Temple's bound with a proved gap for a 2×7 ladder in the Hubbard model

The 14 sites have one orbital each, and the 19 bonds are 1–2–…–7, 8–9–…–14, 1–8, 2–9, 3–10, 4–11, 5–12, 6–13 and 7–14. The Hamiltonian is H = −Σ tᵢⱼhᵢⱼ + U Σ nᵢ↑nᵢ↓, where hᵢⱼ = Σσ (c†ᵢσ cⱼσ + h.c.) hops along a bond. The hopping tᵢⱼ is 2 on 2–9 and 6–13, and 1 on the other bonds, with U = 6.

With five electrons and total spin 3/2, this finite lattice model has 12,012 multiplets, with energies E₀ ≤ E₁ ≤ …. We bound E₀ from both sides, using only products of the Hamiltonian with vectors.

Bounds are rounded outwards: lower ones (including Temple's ρ) down, and upper ones (the mean energies) up. Differences and percentages come from the printed numbers.

Temple's inequality says that a state with mean energy m and variance σ² gives E₀ ≥ m − σ²/(ρ − m), provided that m < ρ ≤ E₁. It follows from ⟨(H − E₀)(H − ρ)⟩ ≥ 0. A Ritz value for E₁ is an upper bound, so it can't serve as ρ. But the repulsion is positive, so no level Eⱼ falls as U grows, and at U = 0 all are known. The one-electron levels are ±3.2143, ±3, ±2, ±1, ±0.6751, ±0.4608 and 0 (twice). Listing their occupations from the lowest up, the free quartets begin:

level | occupations | energy
E₀ | 2111 | −12.4286
E₁ | 1211 | −12.2143
E₂ | 21101 | −12.1037
E₃–E₄ | 211001, 12101 | −11.8894
E₅ | 121001 | −11.6751
E₆–E₇ | 2110001, 21100001 | −11.4286
E₈–E₁₀ | 1121, 1210001, 12100001 | −11.2143

The free E₁ gives ρ = −12.215, but at U = 6 the best trial state has m = −11.419834, which is above it. So start from E₈ ≥ −11.215 and raise U in steps, with the start and the steps planned from the numerical low spectrum up to the final U. Eⱼ ≥ x means that at most j levels lie below x, so finding i of them in a window under x leaves at most j − i below the window, there and at all larger U. Residuals verify each value to 10⁻⁴ (0.2 s in all, without the planning).

U | known | eigenvalues found below that | conclusion
0.65 | E₈ ≥ −11.215 | −11.2287, −11.2294 | E₆ ≥ −11.230
1.6 | E₆ ≥ −11.230 | −11.24295 | E₅ ≥ −11.244
2.8 | E₅ ≥ −11.244 | −11.2612, −11.2695 | E₃ ≥ −11.270
3.8 | E₃ ≥ −11.270 | −11.2842 | E₂ ≥ −11.285
4.9 | E₂ ≥ −11.285 | −11.2927 | E₁ ≥ −11.293

So ρ = −11.293 is valid at U = 6, whereas such a chain from E₅ or E₆ is estimated to end near −11.71 or −11.46. The trial states are Lanczos vectors grown from the free ground quartet, which has Σ⟨nᵢ↑nᵢ↓⟩ = 4×0.00610 + 4×0.04205 + 4×0.02074 + 2×0.01517 = 0.30590, and so m ≈ −12.4286 + 6×0.30590. The tridiagonal matrix begins with −10.59, −0.50, −3.27, −2.86, −2.28 on its diagonal and 2.76, 3.11, 3.70, 3.91 beside it. Lehmann's bound is Temple's for the vector of the same Krylov space that makes it highest. Widths are shares of the 0.827 that m gains in all.

Lanczos steps | m ≥ E₀ | σ² | ρ − m | Temple | width | Lehmann | width
0 | −10.593 | 7.64 | −0.700 | no bound | – | no bound | –
1 | −11.30091 | 0.596 | 0.00791 | −86.7 | 9117% | −86.0 | 9033%
2 | −11.382 | 0.150 | 0.089 | −13.07 | 204% | −12.76 | 167%
3 | −11.404 | 0.0503 | 0.111 | −11.86 | 55% | −11.73 | 39%
4 | −11.4118 | 0.0224 | 0.1188 | −11.61 | 24% | −11.53 | 14%
6 | −11.417 | 0.00814 | 0.124 | −11.483 | 8.0% | −11.446 | 3.5%
8 | −11.4194 | 0.00198 | 0.1264 | −11.436 | 2.0% | −11.4267 | 0.88%
10 | −11.4197 | 0.000396 | 0.1267 | −11.4229 | 0.39% | −11.4214 | 0.21%
12 | −11.41981 | 0.000099 | 0.12681 | −11.42060 | 0.096% | −11.42019 | 0.046%
15 | −11.419834 | 0.000013 | 0.126834 | −11.41994 | 0.013% | −11.419882 | 0.0058%

Taking E₀ ≈ −11.419834, after four steps the upper bound is off by 0.0080 and Temple's by 0.19. The inequality allows the admixed states to sit at ρ, 0.127 above E₀, while their typical excitation energy σ²/(m − E₀) is 0.0224/0.0080 ≈ 2.8. The numerical E₁ ≈ −11.191 in place of ρ would narrow Temple's last bracket by a factor of 1.80. Temple's last bound is −11.41994, and Lehmann's best gives −11.419882 ≤ E₀ ≤ −11.419834. This quartet is nondegenerate, with the next at least 0.126834 higher.